Cutting heptalene into fragments: lower bounds in the Hubbard model

The molecule is C₁₂H₁₀, with the SMILES C1=CC=C2C=CC=CC=C2C=C1. Its 12 carbons, numbered in that order, have one π orbital each, and the 13 bonds are 1–2–…–12, 1–12 and 4–10. The Hamiltonian is H = −t Σ hᵢⱼ + U Σ nᵢ↑nᵢ↓, where hᵢⱼ = Σσ (c†ᵢσ cⱼσ + h.c.) hops along a bond. Here t = 1 and U = 4, so energies are in units of t.

We bound E₀, the lowest energy of this finite lattice model with 12 π electrons, using interacting pieces of at most seven atoms.

Bounds are rounded outwards (lower ones down, upper ones up), unless marked “about”. Gaps and percentages come from the printed numbers.

From above, the best determinant found, which breaks spin symmetry with |n↑ − n↓| up to 0.77, gives −5.730 and a Lanczos vector of spin 0 over 853,776 determinants gives E₀ ≤ −7.126, with a hopping energy of −12.0. For a lower bound, put xᵢ = nᵢ − 1 and qᵢ = xᵢ²/2. Since Σxᵢ = 0, the on-site terms equal 4Σqᵢ, and any multiple μΣxᵢ can be subtracted. If H is cut into pieces, E₀ is at least the sum of their lowest eigenvalues, each taken over all electron numbers N and spins S (Anderson's bound).

Start with the heptagons. Each term is shared equally among those of the two pieces that contain it. Here μ = 0. Like pieces share a row.

piece | how many | N, S | energy ≥
−(h₁₂ + h₁,₁₂ + h₂₃ + h₃₄ + h₁₀,₁₁ + h₁₁,₁₂) − (1/2)h₄,₁₀ + 4(q₁ + q₂ + q₃ + q₁₁ + q₁₂) + 2(q₄ + q₁₀) | 2 | 7, 1/2 | −3.996

So E₀ ≥ −2×3.996 = −7.992.

The next table tunes the shares, then adds a free-electron piece that spans the whole graph (its minimum is −Σ|one-electron levels|), and then lets overlapping pieces trade terms Sᵢ·Sⱼ, xᵢxⱼ and longer hops that cancel in the sum. Each entry has its own tuned μ.

pieces | how many | atoms in each | equal | tuned | free piece | trades | gap/hopping energy | seconds
bonds | 13 | 2 | −16.67 | −16.64 | −12.91 | −12.91 | 48% | 0.7
stars (an atom and its neighbours) | 12 | 3–4 | −10.29 | −9.13 | −9.13 | −9.03 | 16% | 1.5
connected triples | 16 | 3 | −10.86 | −9.86 | −9.77 | −9.76 | 22% | 1.4
heptagons | 2 | 7 | −8.00 | −8.00 | −7.99 | −7.96 | 7.0% | 32
connected sets of four | 22 | 4 | −10.80 | −8.72 | −8.72 | −8.25 | 9.4% | 3.3
bonds with all their neighbours | 13 | 4–6 | −10.10 | −8.60 | −8.60 | −8.08 | 8.0% | 9.0

For the heptagons, the three steps remove 0%, 1% and 3% of the equal shares' gap. Without the free piece, the tuned bonds do worse than simply dropping U, which gives about −15.62.

Here is a whole certificate on the heptagons, with the shares from the column “tuned” rounded. Here μ = 0. Copies are images under the symmetries of H. A piece's slack is its mean in the symmetry-averaged trial state less its bound.

piece | copies | N, S | energy ≥ | slack
−(h₁₂ + h₁,₁₂ + h₂₃ + h₃₄ + h₁₀,₁₁ + h₁₁,₁₂) − 0.5h₄,₁₀ + 4(q₁ + q₂ + q₃ + q₁₁ + q₁₂) + 2(q₄ + q₁₀) | 2 | 7, 1/2 | −3.996 | 0.433

So E₀ ≥ −2×3.996 = −7.992. The best entry in the table of all the cuts gives −7.96 ≤ E₀ ≤ −7.126.